Eleven strictly correlated electrons in a Gaussian cloud with a dome-shaped core

In continuous three-dimensional space, eleven electrons have a density ρ that is the sum of a part ∝ (1 − r²/4) for r < 2, holding 0.5, and a part ∝ exp(−r²/4), holding 10.5. Pairs at distance d repel with w = 1/d. V is the least mean repulsion of any plan, a joint distribution of the 11 positions with density ρ.

Bounds on V are rounded outwards (lower ones down, upper ones up), and percentages come from the printed numbers unless stated otherwise.

A first bound uses only ∫r²ρ = 0.5·(12/7) + 10.5·6 = 447/7. As Σ_{i<j} d² = 11Σ|r_i|² − |Σr_i|², the mean d² of the 55 pairs is at most (1/5)·(447/7) ≈ 12.8, and since w is falling and convex in d², V is at least 55 times w at that d²: V ≥ 15.3.

Upper bounds. The mean number N(r) within r is 1, 2, … at r = 1.01, 1.31, 1.56, 1.78, 2.00, 2.23, 2.48, 2.75, 3.08, 3.57. Cut ρ into 2200 thin shells of equal weight, deal them into 200 equally likely configurations, optimize each one's angles and rotate it at random. Placing electrons at N(r) = t, 1 + t, 2 + t, … for 0 < t < 1 gives V ≤ 18.4293, the zigzag t, 2 − t, 2 + t, 4 − t, 4 + t, … gives 18.3918, and annealing the deal gives 18.3852 (8 s).

Lower bounds. Suppose w ≥ g = u(r) + u(r′) + Σ_{l≤L} K_l(r, r′) P_l(cos θ) at all radii and mutual angles θ, where each kernel K_l is positive semidefinite. Summed over all pairs and self-pairs, its term is a sum of squared multipole moments, which average at least those of ρ (zero for l > 0). So V ≥ 10∫ρu + ½∬ρρK₀ − ½Σ∫ρK_l(r, r). A semidefinite program finds g in 20 radial splines, and interval arithmetic checks it everywhere, lowering it slightly where needed. Gaps to the best plan are relative to its repulsion:
L | unknowns | V ≥ | gap | time | g at r = r′ = 2.1
0 | 210 | 13.6438 | 26% | 3 s | 0.238
1 | 420 | 17.5326 | 4.6% | 6 s | 0.335 + 0.141 cos θ
2 | 630 | 18.1851 | 1.1% | 9 s | 0.365 + 0.187 cos θ + 0.060 P₂
3 | 840 | 18.3619 | 0.13% | 8 s | 0.383 + 0.218 cos θ + 0.096 P₂ + 0.028 P₃
4 | 1050 | 18.3621 | 0.13% | 12 s | 0.383 + 0.219 cos θ + 0.097 P₂ + 0.028 P₃
Terms of g under 0.0005 in size are left out.

So 18.3621 ≤ V ≤ 18.3852. What follows is uncertified. In the best plan, multipole fluctuations account for 5% of the unrounded gap (l = 1), 6% (l = 2) and 4% (l = 3). The rest is any other l, w − g on the plan's pairs, and discretization.

The bound's derivative approximates the Kantorovich potential v = δV/δρ; a trap −v would balance the repulsion. The last three columns are averages over the best plan, for an electron at r and for the count within r:
r | N(r) | ρ | v − v(4.5) | r² × outward force | distance to nearest neighbour | count's variance
0.57 | 0.20 | 0.25 | 2.83 | 0.17 | 1.8 | 0.16
0.84 | 0.61 | 0.23 | 2.67 | 0.49 | 1.8 | 0.24
1.2 | 1.59 | 0.19 | 2.39 | 1.27 | 1.8 | 0.25
1.5 | 2.75 | 0.15 | 2.12 | 2.12 | 1.8 | 0.31
1.8 | 4.09 | 0.11 | 1.83 | 3.07 | 1.9 | 0.13
2 | 4.99 | 0.087 | 1.64 | 3.70 | 2.0 | 0.43
2.2 | 5.86 | 0.070 | 1.46 | 4.32 | 2.0 | 0.22
2.5 | 7.09 | 0.049 | 1.20 | 5.19 | 2.3 | 0.39
2.8 | 8.16 | 0.033 | 0.965 | 5.92 | 2.4 | 0.51
3.2 | 9.29 | 0.018 | 0.683 | 6.71 | 2.6 | 0.29
3.9 | 10.42 | 0.0053 | 0.276 | 7.72 | 3.1 | 0.24
4.5 | 10.82 | 0.0015 | 0 | 8.32 | 3.6 | 0.15

How closely the rounded series for g follow w at r = r′ = 2.1:
θ | w | L = 1 | L = 2 | L = 4
15° | 1.824 | 0.471 | 0.600 | 0.704
30° | 0.920 | 0.457 | 0.564 | 0.642
45° | 0.622 | 0.435 | 0.512 | 0.557
60° | 0.476 | 0.406 | 0.451 | 0.468
75° | 0.391 | 0.371 | 0.389 | 0.391
90° | 0.337 | 0.335 | 0.335 | 0.335
105° | 0.300 | 0.299 | 0.293 | 0.297
120° | 0.275 | 0.265 | 0.264 | 0.274
150° | 0.246 | 0.213 | 0.241 | 0.245
180° | 0.238 | 0.194 | 0.238 | 0.233

Each program's dual is a relaxed pair distribution. In any plan 11 + 2⟨Σ_{i<j} P_l(cos θ)⟩ is a mean square, but these distributions need to keep it nonnegative only for l ≤ L:
l | L = 1 | L = 2 | L = 4 | plan
1 | 0.3 | 0.02 | 0.02 | 0.03
2 | −40 | 1.6 | 1.4 | 1.5
3 | 26 | −28 | 1.7 | 1.0
4 | 44 | 52 | 1.0 | 2.5
5 | −6 | −1.1 | 36 | 36
6 | −10 | 28 | 11 | 11

Some of the plan's configurations, as radii and angles from the outermost, with their repulsion before rounding:
4.8 at 0°, 3.3 at 87°, 2.6 at 136°, 2.4 at 90°, 2.4 at 89°, 2.0 at 133°, 2.0 at 132°, 1.7 at 47°, 1.5 at 55°, 1.5 at 54°, 0.45 at 141°: repulsion 18.3
4.3 at 0°, 3.1 at 80°, 3.0 at 144°, 2.6 at 100°, 2.4 at 84°, 2.0 at 124°, 1.9 at 134°, 1.8 at 55°, 1.4 at 58°, 1.2 at 46°, 0.66 at 139°: repulsion 18.4
4.4 at 0°, 3.1 at 151°, 3.0 at 77°, 2.8 at 123°, 2.3 at 76°, 2.1 at 65°, 1.9 at 102°, 1.6 at 69°, 1.5 at 135°, 1.1 at 25°, 0.78 at 129°: repulsion 18.3
3.6 at 0°, 3.6 at 148°, 3.1 at 133°, 2.7 at 73°, 2.3 at 76°, 2.2 at 73°, 1.9 at 91°, 1.6 at 76°, 1.4 at 135°, 1.1 at 135°, 0.88 at 13°: repulsion 18.4
3.9 at 0°, 3.2 at 145°, 3.1 at 138°, 2.8 at 74°, 2.3 at 75°, 2.2 at 73°, 1.8 at 86°, 1.7 at 79°, 1.3 at 133°, 1.0 at 132°, 0.97 at 6°: repulsion 18.4